The order of the low levels of He₄⁶⁺ (centred triangle, R = 0.8 bohr)

Two electrons move in the continuum around fixed nuclei: He(2), He(3) and He(4) form an equilateral triangle, at a distance R from He(1) at its centre, where R = 0.8. In atomic units Ĥ = h₁ + h₂ + 1/r₁₂, with h = −∇²/2 − 2/r_He(1) − 2/r_He(2) − 2/r_He(3) − 2/r_He(4). Energies omit the nuclear repulsion, 3·4/0.8 + 3·4/1.386 ≈ 23.66. The point group is D3h, with He(1) at (0, 0, 0), He(2) at (0.80, 0, 0), He(3) at (−0.40, 0.69, 0) and He(4) at (−0.40, −0.69, 0). Levels are numbered 1¹A₁′, 2¹A₁′, … in each sector. How much of their order can be proved?

Bounds are rounded outwards (lower ones down, upper ones up). Gaps come from the printed numbers.

The states of h below −2.35 are counted by the eigenvalues above 1 of its Birman–Schwinger kernel. Expanding that in 1540 Sturmians, with a bound on the rest, shows that eigenvalue number 15 is at most 0.954, so there are only 14: 4×a₁′ + 3×e′ + 2×a₂″ + e″. Gaussian orbitals |i⟩ approximate those, and 2×e′ + 2×a₁′ + e″ + a₂″ more allow for correlation. Bounds on their residuals prove h ≥ Σ eᵢ|i⟩⟨i| − 2.35(1 − P), where P projects on all 23. These are the main ones used below, with their radius about the centre of charge, their mean inverse distance from each kind of centre (which shows where they sit) and their e:

orbital | √⟨r²⟩ | ⟨1/r_He(1)⟩ | ⟨1/r_He(2)⟩ | e
1a₁′ | 0.661 | 2.34 | 1.29 | −9.286
1e′ | 0.981 | 1.23 | 1.34 | −6.493
1a₂″ | 1.12 | 1.13 | 0.88 | −4.885
2a₁′ | 1.31 | 1.47 | 0.97 | −4.562
2e′ | 1.4 | 0.85 | 0.87 | −3.685
3a₁′ | 1.6 | 0.76 | 0.76 | −3.274

Without repulsion a configuration has its bare energy, the sum of its e. A state with an electron outside P is only known to lie above −9.286 − 2.35 = −11.636, a ceiling on every bound from these orbitals. Bazley's projection restores part of the repulsion: by Cauchy–Schwarz, 1/r₁₂ is at least the operator that is (Q r₁₂ Q)⁻¹ on a set Q of configurations and 0 elsewhere, so that replacement lowers every level. Here Q holds all 529 products, and the true Ĥ in the same space gives upper bounds (12 s). Each gap is relative to the level's distance below the one-electron ion at −9.285.

level | leading configuration (uncertified) | its bare energy | lower | upper | gap
1¹A₁′ | (1a₁′)² 98% | −9.286 − 9.286 = −18.572 | −17.199 | −17.122 | 0.98%
1³E′ | 1a₁′ 1e′ over 99% | −9.286 − 6.493 = −15.779 | −14.890 | −14.874 | 0.29%
1¹E′ | 1a₁′ 1e′ 97% | −9.286 − 6.493 = −15.779 | −14.574 | −14.495 | 1.5%
1³A₂″ | 1a₁′ 1a₂″ 99% | −9.286 − 4.885 = −14.171 | −13.316 | −13.297 | 0.47%
1¹A₂″ | 1a₁′ 1a₂″ 97% | −9.286 − 4.885 = −14.171 | −13.159 | −13.104 | 1.4%
1³A₁′ | 1a₁′ 2a₁′ 98% | −9.286 − 4.562 = −13.848 | −13.049 | −13.029 | 0.53%
2¹A₁′ | 1a₁′ 2a₁′ 92% | −9.286 − 4.562 = −13.848 | −12.852 | −12.764 | 2.5%
2¹E′ | 1a₁′ 2e′ 69% | −9.286 − 3.685 = −12.971 | −12.289 | −12.258 | 1.0%
2³E′ | 1a₁′ 2e′ 99% | −9.286 − 3.685 = −12.971 | −12.242 | −12.200 | 1.4%
1³A₂′ | (1e′)² over 99% | −6.493 − 6.493 = −12.986 | −12.212 | −12.196 | 0.55%
3¹A₁′ | 1a₁′ 3a₁′ 63% | −9.286 − 3.274 = −12.560 | −11.967 | −11.925 | 1.6%
3¹E′ | (1e′)² 67% | −6.493 − 6.493 = −12.986 | −11.966 | −11.856 | 4.3%
2³A₁′ | 1a₁′ 3a₁′ 99% | −9.286 − 3.274 = −12.560 | −11.903 | −11.853 | 1.9%

The same calculation puts every other level at −11.805 or above, so exactly 4·1 + 3·2 + 4·3 + 2·6 = 34 states lie lower, counting each level's spin and spatial degeneracy. The proved order is 1¹A₁′ < 1³E′ < 1¹E′ < 1³A₂″ < 1¹A₂″ < 1³A₁′ < 2¹A₁′ < 2¹E′ < {2³E′, 1³A₂′} < {3¹A₁′, 3¹E′, 2³A₁′}, with chains of overlapping enclosures in braces. Within braces, 3¹A₁′ lies below 2³A₁′.

Separate Temple–Lehmann bounds with correlated Gaussians narrow 1¹A₁′ to [−17.12770629, −17.12770254], 1³E′ to [−14.8751593, −14.8751297], 1¹E′ to [−14.5031346, −14.5030815] and 2¹A₁′ to [−12.77724, −12.77681].

Where one configuration makes up at least half of both a triplet and a singlet of the same symmetry, the best of these enclosures test Hund's rule. The means are those of the pure configuration in each spin:

configuration | levels | ⟨r₁₂⟩ | ⟨1/r₁₂⟩ | singlet − triplet | lower level
1a₁′ 1e′ | 1³E′, 1¹E′ | 1.24, 0.949 | 0.924, 1.37 | [0.3719951, 0.3720778] | triplet
1a₁′ 1a₂″ | 1³A₂″, 1¹A₂″ | 1.29, 1.12 | 0.900, 1.15 | [0.138, 0.212] | triplet
1a₁′ 2a₁′ | 1³A₁′, 2¹A₁′ | 1.38, 1.30 | 0.847, 1.19 | [0.25176, 0.27219] | triplet
1a₁′ 2e′ | 2³E′, 2¹E′ | 1.48, 1.45 | 0.791, 0.874 | [−0.089, −0.016] | singlet
1a₁′ 3a₁′ | 2³A₁′, 3¹A₁′ | 1.64, 1.62 | 0.716, 0.763 | [−0.114, −0.022] | singlet